Moment hierarchy for the mixed-spin (3/2, 1/2) Heisenberg model on the Shastry–Sutherland lattice with centred triangles, J = (−1, 1, 0.4, 0.3)

Spins 3/2 (A sites) and 1/2 (B sites) sit on the infinite Shastry–Sutherland lattice with centred triangles. Its 2D cell has eight sites (A1 to A4, B1 to B4), and A2(0,−1) is A2 shifted by (0,−1) cells. Each cell's 22 bonds form four symmetry classes:
class 1, J₁ = −1: A1–A2, A1–A2(0,−1), A1–A3, A1–A3(1,0), A2–A4, A2–A4(1,0), A3–A4, A3–A4(0,−1) (making a connected net)
class 2, J₂ = 1: A1–A4, A2–A3(1,1) (making dimers)
class 3, J₃ = 0.4: A1–B3, A2–B1, A3–B2, A4–B4 (spokes, making dimers)
class 4, J₄ = 0.3: A1–B1, A1–B2, A2–B3(0,1), A2–B4(1,0), A3–B3(−1,0), A3–B4(0,−1), A4–B1, A4–B2 (spokes, making squares)
H = Σ J Sᵢ·Sⱼ counts each bond once, with ħ = 1. Bound the ground-state energy per site, e.

Bounds and proved ranges are rounded outwards (lower ends down, upper ends up), and a tiny safety margin can shift even round values. Gaps and percentages come from the printed numbers.

Let c₁, c₂, c₃, c₄ be the means of ⟨S·S⟩ over each class. Then e = −c₁ + 0.25 c₂ + 0.2 c₃ + 0.3 c₄. Squares give a first bound. Their four-spin terms cancel by S×S = iS, and an unbonded pair is given its extreme S·S.
Let S be A1's spin, and L₁ the sum over A2, A2(0,−1), A3, A3(1,0), L₂ the spin of A4, L₃ the spin of B3 and L₄ the sum over B1, B2. For U = 5.84 S − 1.52 L₁ + 0.06 L₂ + 0.19 L₃ + 0.12 L₄ + iS×(L₁ − 0.07 L₂ − 0.2 L₃ − 0.15 L₄) and V = −8.8 + S·(L₁ − 0.07 L₂ − 0.2 L₃ − 0.15 L₄),
  0 ≤ U†·U + V² = 205.336 − 51.0736 S·L₁ + 2.7371 S·L₂ + 7.9592 S·L₃ + 5.7351 S·L₄ + 6.0604 L₁² − 0.7074 L₁·L₂ − 2.0776 L₁·L₃ − 1.4898 L₁·L₄ + 0.021975 L₂² + 0.1278 L₂·L₃ + 0.09315 L₂·L₄ + 0.1861 L₃² + 0.2706 L₃·L₄ + 0.098775 L₄².
On average S·L₁ = 4c₁, S·L₂ = c₂, S·L₃ = c₃, S·L₄ = 2c₄, L₁² ≤ 37.5 + 2c₂, L₁·L₂ ≥ −7.5 + 2c₁, L₁·L₃ ≥ −2.5 + 2c₄, L₁·L₄ ≥ −7.5 + 2c₃, L₂² = 3.75, L₂·L₃ ≤ 0.75, L₂·L₄ = 2c₄, L₃² = 0.75, L₃·L₄ ≤ 0.5 and L₄² ≤ 2, so −205.7092 c₁ + 14.8579 c₂ + 4.9796 c₃ + 7.5013 c₄ ≥ −72787949/160000.
Let S be B1's spin, and L₃ the spin of A2 and L₄ the sum over A1, A4. For U = −0.02 S + 1.5 L₃ − 1.11 L₄ + iS×(L₃ − 0.74 L₄) and V = −0.02 + S·(L₃ − 0.74 L₄),
  0 ≤ U†·U + V² = 0.0007 + 1.94 S·L₃ + 1.1396 S·L₄ + 3L₃² − 4.44 L₃·L₄ + 1.6428 L₄².
On average S·L₃ = c₃, S·L₄ = 2c₄, L₃² = 3.75, L₃·L₄ = 2c₁ and L₄² = 7.5 + 2c₂, so −8.88 c₁ + 3.2856 c₂ + 1.94 c₃ + 2.2792 c₄ ≥ −23.5717.
At the same site, for U = −4.68 S − 0.49 L₃ − 0.47 L₄ + iS×(0.91 L₃ + L₄) and V = 2.34 + S·(0.91 L₃ + L₄),
  0 ≤ U†·U + V² = 21.9024 + 15.6429 S·L₃ + 16.4992 S·L₄ + 0.861175 L₃² + 1.8256 L₃·L₄ + 0.9709 L₄².
On average S·L₃ = c₃, S·L₄ = 2c₄, L₃² = 3.75, L₃·L₄ = 2c₁ and L₄² = 7.5 + 2c₂, so 3.6512 c₁ + 1.9418 c₂ + 15.6429 c₃ + 32.9984 c₄ ≥ −5186169/160000.
Multiplying by 0.002184, 0.06374 and 0.004185 and adding gives e ≥ −2.63167 + R, with the remainder R = −0.0000002 c₁ − 0.0000003 c₂ + 0.000004 c₃ + 0.00025 c₄ (rounded away from zero). Since c₁ ≤ 9/4, c₂ ≤ 9/4, c₃ ≥ −5/4 and c₄ ≥ −5/4, R ≥ −0.00032. So e ≥ −2.6320.

Any state bounds e from above. These repeat a unit along the given cell vectors, perhaps with commuting or disjoint gates on top, so that interval arithmetic can evaluate them on the infinite lattice.
optimized unit | repeated by | e ≤
eight unentangled spins | (1,0) (0,1) | −2.0625 + 10⁻⁶
eight spins with 22 commuting gates exp(−iθSᶻSᶻ), one a bond, in local axes | (1,0) (0,1) | −2.0889
one 8-site cluster | (1,0) (0,1) | −2.0764
one 8-site cluster joined by two 2-site gates | (1,0) (0,1) | −2.0808

The matrix ⟨P†Q⟩ over any list of operators is positive semidefinite in every state. A ground state averaged over symmetries keeps its energy, so entries can be equated under translations and 8 point operations, and many vanish or coincide by spin symmetries and time reversal. Optimizing over the remaining entries, or moments, is a semidefinite program, whose dual certificate is verified in interval arithmetic. Lists are centred on A1 and B1, with 1 included, and reach is the sum of an operator's sites' distances from the centre, in bonds. For example, with A1, A2, A4 as sites 0 to 2, the matrix's real part, summed over components, includes
P \ Q | S₀ | S₁ | S₂ | iS₀×S₁ | iS₀×S₂
S₀ | 15/4 | c₁ | c₂ | −c₁ | −c₂
S₁ | c₁ | 15/4 | c₁ | c₁ | 0
S₂ | c₂ | c₁ | 15/4 | 0 | c₂
iS₀×S₁ | −c₁ | c₁ | 0 | 225/16 − c₁ − ⟨(S₀·S₁)²⟩ | (15/4)c₁ − Re⟨(S₀·S₁)(S₀·S₂)⟩
iS₀×S₂ | −c₂ | 0 | c₂ | (15/4)c₁ − Re⟨(S₀·S₁)(S₀·S₂)⟩ | 225/16 − c₂ − ⟨(S₀·S₂)²⟩

rung | operators added (how many at each centre) | moments | e ≥ | relative gap to −2.0889 | uncertified c₁, c₂, c₃, c₄ | seconds
1 | Sᵢ to reach 1 (9+4) | 15 | −3.6511 | 75% | 3.75, 3.75, −1.68, −1.68 | <0.1
2 | Sᵢ to reach 2 (28+17) | 55 | −3.6511 | 75% | 3.75, 3.75, −1.68, −1.68 | <0.1
3 | Sᵢ·Sⱼ on bonds to reach 2 (17+6) | 107 | −3.3403 | 60% | 3.75, 3.75, −1.06, −1.05 | <0.1
4 | Sᵢ×Sⱼ on bonds to reach 2 (17+6) | 167 | −2.1223 | 1.6% | 2.10, 1.63, −0.92, −0.80 | <0.1
5 | rank-2 SᵢSⱼ on bonds to reach 2 (17+6) | 167 | −2.1223 | 1.6% | 2.10, 1.63, −0.92, −0.80 | <0.1
6 | products of spins two steps apart to reach 2 (114+39) | 1012 | −2.1105 | 1.0% | 2.15, 1.87, −0.91, −0.81 | 0.7
7 | three-spin products to reach 2 (112+12) | 1387 | −2.1066 | 0.85% | 2.22, 2.17, −0.90, −0.83 | 2
8 | Sᵢ to reach 3 (57+41); Sᵢ·Sⱼ on bonds to reach 4 (64+36); Sᵢ×Sⱼ on bonds to reach 4 (64+36); rank-2 SᵢSⱼ on bonds to reach 4 (64+36) | 3957 | −2.1041 | 0.73% | 2.22, 2.17, −0.90, −0.83 | 20
Rank 2 is the symmetric traceless part of the tensor product, and pairs two steps apart get all three products. Three-spin products live on connected triples, as Sᵢ(Sⱼ·Sₖ) and Sᵢ·(Sⱼ×Sₖ). The levels of a bond require −c₁ ≥ −2.25, but rungs 1, 2 and 3 have −3.75, −3.75 and −3.75. Rung 4 has −2.10. Here and below, a list inherits the bound of any list that it contains, where that is higher than its own solve gave.

Starting from rung 7's −2.1066, each group of operators is either dropped or extended by one shell, and the extensions' gains were used to choose rung 8:
operators | e ≥ if dropped | next reach (how many) | moments | e ≥ if extended
Sᵢ | −2.1102 | 3 (57+41) | 2487 | −2.1051
Sᵢ·Sⱼ on bonds | −2.1074 | 3 (40+21) | 1626 | −2.1063
Sᵢ×Sⱼ on bonds | −2.1213 | 3 (40+21) | 1862 | −2.1060
rank-2 SᵢSⱼ on bonds | −2.1066 | 3 (40+21) | 2097 | −2.1066
products of spins two steps apart | −2.1130 | not run | – | –
three-spin products | −2.1105 | not run | – | –
Dropping Sᵢ×Sⱼ on bonds costs most, 0.0147 or 83% of that rung's gap. Of the extensions that were run, that of Sᵢ gains most, 0.0015 or 8.5% of that rung's gap. Adding Sᵢ·Sⱼ on bonds gained 0.3108 at first, but only 0.0008 of that is lost by dropping them now.

Rung 8 raises the −2.6320 worked out above to −2.1041, with a separate certificate that isn't printed. So −2.1041 ≤ e ≤ −2.0889, which is 0.0264 to 0.0416 below the unentangled state's −2.0625. Minimizing and maximizing a mean under rung 7 and e ≤ −2.0889 bounds it too.
symmetry-averaged mean | rung 8, uncertified | best trial state | proved range
c₁ | 2.219 | 2.229 | ≥ 1.972
c₂ | 2.173 | 2.231 | ≥ 1.174
c₃ | −0.902 | −0.870 | not run
c₄ | −0.827 | −0.813 | −0.891 to −0.732
S·S on A1–B4(1,−1) (2 steps) | −0.774 | not run | −0.911 to −0.614
S·S on A1–B1(0,−1) (2 steps) | −0.746 | not run | −0.850 to −0.555
S·S on A1–B1(1,0) (3 steps) | −0.719 | not run | −0.873 to −0.443
S·S on A1–B1(−1,0) (3 steps) | −0.693 | not run | not run
S·S on A1–B3(1,1) (4 steps) | −0.708 | not run | not run

At other values of J₄, rung 7 and a state with commuting gates, its repeating unit and angles chosen afresh for each row, give these bounds, beside the rung's uncertified means:
J₄ | e ≥ | e ≤ | relative gap | c₁ | c₂ | c₃ | c₄ | S·S on A1–B4(1,−1)
−0.3 | −1.7626 | −1.7624 | 0.011% | 2.25 | 2.25 | 0.75 | 0.75 | 0.75
−0.1 | −1.8008 | −1.7758 | 1.4% | 1.88 | 0.85 | −0.97 | −0.66 | −0.75
0.1 | −1.9443 | −1.9290 | 0.79% | 2.15 | 1.87 | −0.94 | −0.78 | −0.77
0.5 | −2.2751 | −2.2539 | 0.94% | 2.22 | 2.20 | −0.88 | −0.85 | −0.77
0.7 | −2.4477 | −2.4230 | 1.0% | 2.22 | 2.21 | −0.86 | −0.87 | −0.77
1.1 | −2.8018 | −2.7702 | 1.1% | 2.20 | 2.22 | −0.83 | −0.90 | −0.76